Two qubits with Heisenberg exchange, and one mode with anisotropic coupling

With Pauli matrices X, Y, Z and an untruncated oscillator a, in units of a's quantum,
H = 0.25Z₁ + 0.5Z₂ + X₁X₂ + Y₁Y₂ + Z₁Z₂ + a†a + [(0.8X₂ − 0.4iY₂)a† + h.c.].
Bound the ground energy E from below, by sums of squares and by constraints on the ground state's moments.

Bounds are rounded outwards (lower ones down, upper ones up). Gaps and percentages come from the printed numbers, unless stated otherwise.

H is real and commutes with Z₁Z₂(−1)^(a†a). A Ritz state with up to 8 quanta gives E ≤ −3.18978363, which is S ≈ 0.174 below the uncoupled level at −3.016. Dropping the square A†A with A = 0.8X₂ − 0.4iY₂ + a leaves −0.8 + 0.25Z₁ − 0.14Z₂ + X₁X₂ + Y₁Y₂ + Z₁Z₂, so E ≥ −3.8377, a gap of 3.7 S.

Any other squares A†A may be dropped too, if what remains acts on the qubits alone. Letting A combine a, a† and qubit operators of the same symmetry gives −3.2035, closing 98% of that gap. Further terms in A, the best pair first, with the runners-up in brackets:
Z₁Z₂a and Z₁Z₂a†: −3.19043, 99.9% closed (in their place, the pair with Y₁Y₂a would reach about −3.19272 and that with Z₁a −3.19307).

Pruned and rounded, such a certificate is H = R + Σ Qᵢⱼvᵢ†vⱼ, with Q positive semidefinite and given by its lower triangle:
v = (X₁, X₂, iY₂, iY₁Z₂, Z₁X₂, iZ₁Y₂, a, a†, Z₁Z₂a),
Q = [0.811; 0.193, 0.426; −0.321, −0.122, 0.189; −0.48, 0.196, 0.273, 0.798; 0.278, 0.063, −0.182, −0.322, 0.192; 0.195, 0.053, 0.066, 0.198, −0.124, 0.431; 0.152, 0.397, −0.129, 0.151, 0.07, −0.001, 0.425; −0.306, 0.001, 0.141, 0.303, −0.142, 0, 0, 0.146; 0.152, 0.001, 0.072, 0.154, −0.13, 0.402, 0, 0, 0.429].
Expanding reproduces H's terms with oscillators, here up to adjoints:
X₂a: 0.397 + 0.001 + 0.402 = 0.8
iY₂a: 0.129 + 0.141 + 0.13 = 0.4
a†a: 0.425 + 0.146 + 0.429 = 1
X₁a: 0.152 − 0.306 + 0.154 = 0
iY₁Z₂a: −0.152 − 0.151 + 0.303 = 0
Z₁X₂a: 0.072 + 0.07 − 0.142 = 0
iZ₁Y₂a: −0.001 + 0.001 = 0
What remains is R = −2.993 − 0.008(Z₁ − Z₂) + 0.218(X₁X₂ + Y₁Y₂ − Z₁Z₂), whose lowest eigenvalue gives E ≥ −3.212. This short version closes 97% of the first gap.

Allowing every A that is linear in the oscillator is the same as minimizing ⟨H⟩ over moments of degree 2 with all ⟨A†A⟩ ≥ 0, and gives −3.19043. An eigenstate also has ⟨[H, O]⟩ = 0, which that optimum violates. Of the most violated cases, these four gain most, with shares from unrounded bounds:
[H, Z₁a²] = −1.6Z₁X₂a + 0.8iZ₁Y₂a − 2Z₁a² + 2i(X₁Y₂a² − Y₁X₂a²) has the mean −0.029. Imposed alone, it closes 43% of what is left.
[H, X₁a] = −0.8X₁X₂ + 0.4iX₁Y₂ − X₁a + 0.5iY₁a + 2i(Y₁Z₂a − Z₁Y₂a) has the mean −0.0065. Imposed alone, it closes 1.8% of what is left.
[H, X₂a] = −0.8 − 0.4Z₂ − X₂a + iY₂a − 2i(Y₁Z₂a − Z₁Y₂a) + 0.8(Z₂a² − Z₂a†a) has the mean 0.0063. Imposed alone, it closes 1.5% of what is left.
[H, iY₁Z₂a] = 0.4iY₁X₂ + 0.8Y₁Y₂ + 2(X₁a − X₂a) + 0.5X₁Z₂a − iY₁Z₂a − 0.8i(Y₁X₂a² − Y₁X₂a†a) + 1.6(Y₁Y₂a² + Y₁Y₂a†a) has the mean −0.0065. Imposed alone, it closes under 1% of what is left.
A ground state has ⟨O†[H, O]⟩ ≥ 0 as well, since O cannot lower its energy. One case limits the fourth moment:
O = a²: ⟨1.6X₂a†²a − 0.8iY₂a†²a + 2a†²a²⟩ ≤ 0.

In the table O runs over the products whose commutator fits the degree, and ⟨Oᵢ†[H, Oⱼ]⟩ is a positive matrix.
constraints | moments | lower bound | gap/S | time
degree 2: squares | 27 | −3.19043 | 0.0037 | 10 ms
and [H, O] | 27 | −3.18994 | 9.0e-4 | 20 ms
and O†[H, O] | 27 | −3.189823 | 2.3e-4 | 50 ms
degree 4: squares alone | 65 | −3.19043 | 0.0037 | 40 ms
and O†[H, O] for O = a² | 65 | −3.1897866 | 1.7e-5 | 30 ms
and [H, O] | 65 | −3.18978448 | 4.9e-6 | 40 ms
and O†[H, O] | 65 | −3.18978365* | 1.1e-7 | 90 ms
*Proved, but the solver was too inaccurate to tell whether these constraints give more.
Squares of degree 4 alone gain nothing, as their quartic terms cannot cancel. The solver's residuals are bounded with the ground state's ‖aᵏψ‖ ≤ 1.2ᵏ, which follows from taking those powers for O. Maximizing ⟨H⟩ under the last row's constraints gives E ≤ −3.1897836 with no trial state.

With ⟨H⟩ held below the Ritz bound, the sixth row encloses these moments of the equal mixture of ground states:
moment | first row's optimum (uncertified) | proved
⟨Z₁⟩ | 0.015 | [0.0150, 0.0151]
⟨Z₂⟩ | −0.079 | [−0.0793, −0.0792]
⟨X₁X₂⟩ | −0.983 | [−0.9831, −0.9830]
⟨Y₁Y₂⟩ | −0.932 | [−0.9336, −0.9335]
⟨Z₁Z₂⟩ | −0.918 | [−0.9190, −0.9189]
⟨X₂a⟩ | −0.201 | [−0.1979, −0.1978]
⟨iY₂a⟩ | −0.072 | [−0.0724, −0.0723]
⟨a²⟩ | 0.132 | [0.1293, 0.1294]
⟨a†a⟩ | 0.058 | [0.0559, 0.0560]